How low can the lattice energy of rigid-ion Mg₂NF be, over all crystal structures?

Ions are modelled as classical hard spheres with central point charges: Mg²⁺ of radius 0.7 Å, N³⁻ of radius 1.45 Å and F⁻ of radius 1.35 Å. Two ions that don't overlap have the energy Z_i Z_j/r, with r in Å, so the unit is e²/(4πε₀ Å), about 14.4 eV. The radii only define a model, which needn't reproduce a real compound. Bound E₀, the infimum of the Ewald energy per formula unit over all periodic arrangements with the composition Mg₂NF, at any density and with any cell.

Bounds are rounded outwards (lower ones down, upper ones up), and the separate crystals' energies up. Gaps come from the printed bounds, as does the final percentage saved, which is rounded up.

Onsager spreads each charge over its ion's surface. By Newton's theorem no pair energy changes, and the total with the self-energies Z²/(2R) is a nonnegative field energy. So E₀ ≥ −(8/0.7 + 9/1.45 + 1/1.35)/2 ≈ −(11.4286 + 6.2069 + 0.7407)/2 ≥ −9.19. Shells of like sign may overlap, since that only lowers their repulsion. So the cations' shells can grow by δ if the anions' shrink by δ. The best δ solves 8/(0.7 + δ)² = 9/(1.45 − δ)² + 1/(1.35 − δ)², and δ = 0.31 gives E₀ ≥ −(8/1.01 + 9/1.14 + 1/1.04)/2 ≈ −(7.9208 + 7.8947 + 0.9615)/2 ≥ −8.39.

The contact distances are Mg–Mg 1.4, Mg–N 2.15, Mg–F 2.05, N–N 2.9, N–F 2.8, F–F 2.7, and the radius ratios are 0.48 and 0.52. Each structure type (or its antitype) below has its free parameters tuned within a range and is shrunk until ions touch. Only the nearest shells are listed.
type | N around Mg | F around Mg | touching, to 0.5% | volume (Å³) | E, at most
γ-LiFeO₂ (c/a = 2.3) | 3 at 2.15, 4 at 4.07 | 2 at 2.15, 1 at 2.74 | Mg–N | 44.4 | −7.038
α-NaFeO₂ (c/a = 3.8) | 3 at 2.15, 1 at 3.12 | 3 at 2.16, 1 at 3.10 | Mg–N, N–F | 38.5 | −7.001
chalcopyrite (c/a = 2.1) | 2 at 2.15, 2 at 3.90 | 2 at 2.05, 2 at 3.95 | Mg–N, Mg–F | 56.9 | −6.600
The first is I4₁/amd (origin choice 1) with a = 4.260 and c/a = 2.297, N at (0, 0, 0), F at (0, 0, 1/2), Mg at (0, 0, 0.22). Separate crystals, (1/2) Mg₃N₂ (corundum type, −11.640406 each) + (1/2) MgF₂ (rutile type, −2.337595 each), give −6.989.
The γ-LiFeO₂ type lies 1.352 above the better smearing bound. No shells overlap in it, so all of that is field energy.

More generally, replace each pair energy by a smooth h_ij(r) that is no larger beyond contact. If the matrix of Fourier transforms ĥ_ij(k) is positive semidefinite, the sum of h over all pairs and self-pairs is a sum of squares over k, so E₀ ≥ −[2h_MgMg(0) + h_NN(0) + h_FF(0)]/2. A semidefinite program takes h_ij as a Gaussian-smoothed pair energy plus a polynomial in r² times a Gaussian, and interval arithmetic verifies it. Its dual is the relaxed optimum, a set of neighbour shells (uncertified, and counted only above 0.02 neighbours) that no crystal need have. Gaps are relative to the best lattice energy found.
method | N touching Mg | F touching Mg | h_MgMg(0), h_NN(0), h_FF(0) | lower bound | gap | seconds (per Gaussian width)
ionic radii | – | – | 5.714, 6.207, 0.741 | −9.19 | 31% | –
shifted radii | – | – | 3.960, 7.895, 0.962 | −8.39 | 19% | –
degree 3 | 5.23 | 2.07 | 3.512, 7.266, 0.891 | −7.591 | 7.9% | 0.6
degree 7 | 4.95 | 1.81 | 3.5073, 7.1084, 0.8658 | −7.495 | 6.5% | 0.9
degree 15 | 4.89 | 1.78 | 3.510, 7.086, 0.863 | −7.485 | 6.4% | 2.5
degree 23 | 4.89 | 1.78 | 3.510, 7.086, 0.863 | −7.485 | 6.4% | 4.5
So −7.485 ≤ E₀ ≤ −7.038.

nearest shells | relaxed optimum | γ-LiFeO₂ type
Mg around Mg | 9.79 at 2.65, 16 at 3.97 | 2 at 2.83, 4 at 3.07
N around Mg | 4.89 at 2.15, 14 at 4.11 | 3 at 2.15, 4 at 4.07
F around Mg | 1.78 at 2.05, 5.14 at 3.99 | 2 at 2.15, 1 at 2.74
N around N | 9.29 at 2.94, 9.56 at 4.20 | 4 at 3.24, 4 at 4.26
F around N | 3.93 at 2.81, 4.28 at 4.08 | 4 at 3.01, 4 at 3.24
F around F | 6.12 at 5.08, 7.61 at 5.56 | 4 at 3.24, 4 at 4.26
Without the hard cores between like charges, the gap grows by less than a hundredth of itself.

So forming Mg₂NF from the separate crystals above can save at most 7.1% of their lattice energy.